Quantum bond vibrations in an acyclic C₁₃H₁₅⁺ skeleton

In a Su–Schrieffer–Heeger model without Coulomb terms, 12 π electrons in all, each of spin ½, move on 13 carbon atoms, bonded along 1–2–3–4–5–6–7–8–9–10, 2–13, 7–11–12. The one-electron matrix h has −t on each of the 12 bonds, and each t is the coordinate of its own untruncated oscillator, with the potential (t − 1)²/κ and the quantum ω. In units of an unstrained bond's hopping, κ = 0.4 and ω = 0.1. Enclose the ground energy E, counted from the free oscillators' zero-point energy.

Bounds are rounded outwards (lower ones down, upper ones up), and both terms of a bond's energy are rounded so as to lower it. The tables' gaps come from the printed numbers.

At t = 1, det(x + h) = x(x² − 2)(x¹⁰ − 10x⁸ + 33x⁶ − 40x⁴ + 15x² − 1). The occupied Hückel levels are −2.082, −1.886, −1.414, −1.233, −0.712, −0.290, which before rounding give −15.233. A Lewis structure that doubles 2–13, 3–4, 5–6, 7–8, 9–10, 11–12, at t = 1.4, gives E ≤ −6·2.4 = −14.4.

At any geometry the electrons' energy is at least −tr|X| − μ, with X = h − μ, and tr|X| ≤ tr(A + XA⁻¹X)/2 for every matrix A > 0. That is quadratic in the t's, so H lies above a set of softened harmonic oscillators. For μ = 0 and a diagonal A, each atom adds −A/2. A bond gains −ct², with c the mean of 1/A on its two atoms, and its ground energy is −c/(1 − κc) + (ω/2)(√(1 − κc) − 1).
A = 1.8, as in McClelland's bound, gives E ≥ −13·0.9 − 12(0.7143 + 0.006) = −20.3436. Better, take A = 1.3 on the four atoms with one bond, 1.8 on the seven atoms with two bonds and 2.2 on the two atoms with three bonds:
two bonds of type 1–2: c = 155/234, 1 − κc = 86/117, energy −0.9012 − 0.0072
two bonds of type 1–3: c = 175/286, 1 − κc = 108/143, energy −0.8102 − 0.0066
four bonds of type 2–2: c = 5/9, 1 − κc = 7/9, energy −0.7143 − 0.006
four bonds of type 2–3: c = 50/99, 1 − κc = 79/99, energy −0.633 − 0.0054
So E ≥ −(4·1.3 + 7·1.8 + 2·2.2)/2 − 2·0.9084 − 2·0.8168 − 4·0.7203 − 4·0.6384 = −19.9852.

From above, relaxing the bonds to t = 1 + κp, with p the bond order, moves the levels to −2.57, −2.33, −1.79, −1.59, −0.98, −0.45, at an elastic cost of 2.105. From the unrounded levels, that determinant gives E ≤ −17.310, and mixing in states with one phonon and one electron–hole pair gives E ≤ −17.335 (30 ms). The unrounded levels' HOMO–LUMO gap goes from 0.290 to 0.452. The tables give upper minus lower bound relative to the upper bound's gain over Hückel, here 2.102. The choice A = |X|, with μ at the Fermi level, makes the inequality exact at one geometry. At the relaxed one its diagonal is 0.94, 2.08, 1.53, 1.65, 1.61, 1.58, 1.92, 1.51, 1.74, 1.19, 1.70, 1.26, 0.94. The first two rows are worked above, and each later bound is a separate certificate with a full matrix A.
A | E ≥ | gap
a number | −20.3436 | 143%
by number of bonds | −19.9852 | 126%
|X| with every t ≈ 1.25 | no bound: the oscillators are unstable | undefined
|X| at the relaxed geometry | −17.482 | 7.0%
optimized (40 ms) | −17.465 | 6.2%

At the relaxed geometry the comparison potential touches the true one and is convex, so for classical nuclei that geometry is the global minimum (to 10⁻⁶ in energy). The optimized A leaves frequencies of 0.40, 0.65, 0.68, 0.70, 0.75, 0.76, 0.78, 0.84, 0.87, 0.87, 0.89, 0.90 times ω. Against the determinant it loses 0.155, 5.7% of that in the potential's minimum and 94.3% in zero-point energy, while the phonon admixture gains 0.025. Uncertified:
bonds | Hückel p | relaxed t | mean t in the lower bound
1–2, 2–13 | 0.64 | 1.26 | 1.26
2–3 | 0.42 | 1.15 | 1.15
3–4 | 0.79 | 1.33 | 1.32
4–5, 8–9 | 0.52 | 1.19 | 1.19
5–6 | 0.76 | 1.32 | 1.31
6–7 | 0.48 | 1.18 | 1.18
7–8 | 0.68 | 1.30 | 1.28
7–11 | 0.43 | 1.15 | 1.16
9–10 | 0.85 | 1.35 | 1.34
11–12 | 0.90 | 1.37 | 1.36

one change | range of relaxed t | E ≥, relaxed A | E ≥, optimized A | E ≤ | gap
ω = 0.03 | as above | −17.362 | −17.359 | −17.318 | 2.0%
ω = 0.3 | as above | −17.823 | −17.737 | −17.377 | 17%
ω = 0.5 | as above | −18.164 | −17.983 | −17.413 | 26%
ω = 1 | as above | −19.018 | −18.542 | −17.484 | 47%
κ = 0.1 | 1.04 to 1.09 | −15.793 | −15.792 | −15.754 | 7.3%
κ = 0.2 | 1.08 to 1.18 | −16.352 | −16.349 | −16.278 | 6.8%
κ = 0.3 | 1.12 to 1.27 | −16.913 | −16.907 | −16.805 | 6.5%
κ = 1.2 | 1.35 to 2.14 | unstable | −22.005 | −21.671 | 5.2%
κ = 1.5 | 1.41 to 2.43 | unstable | −23.751 | −23.339 | 5.1%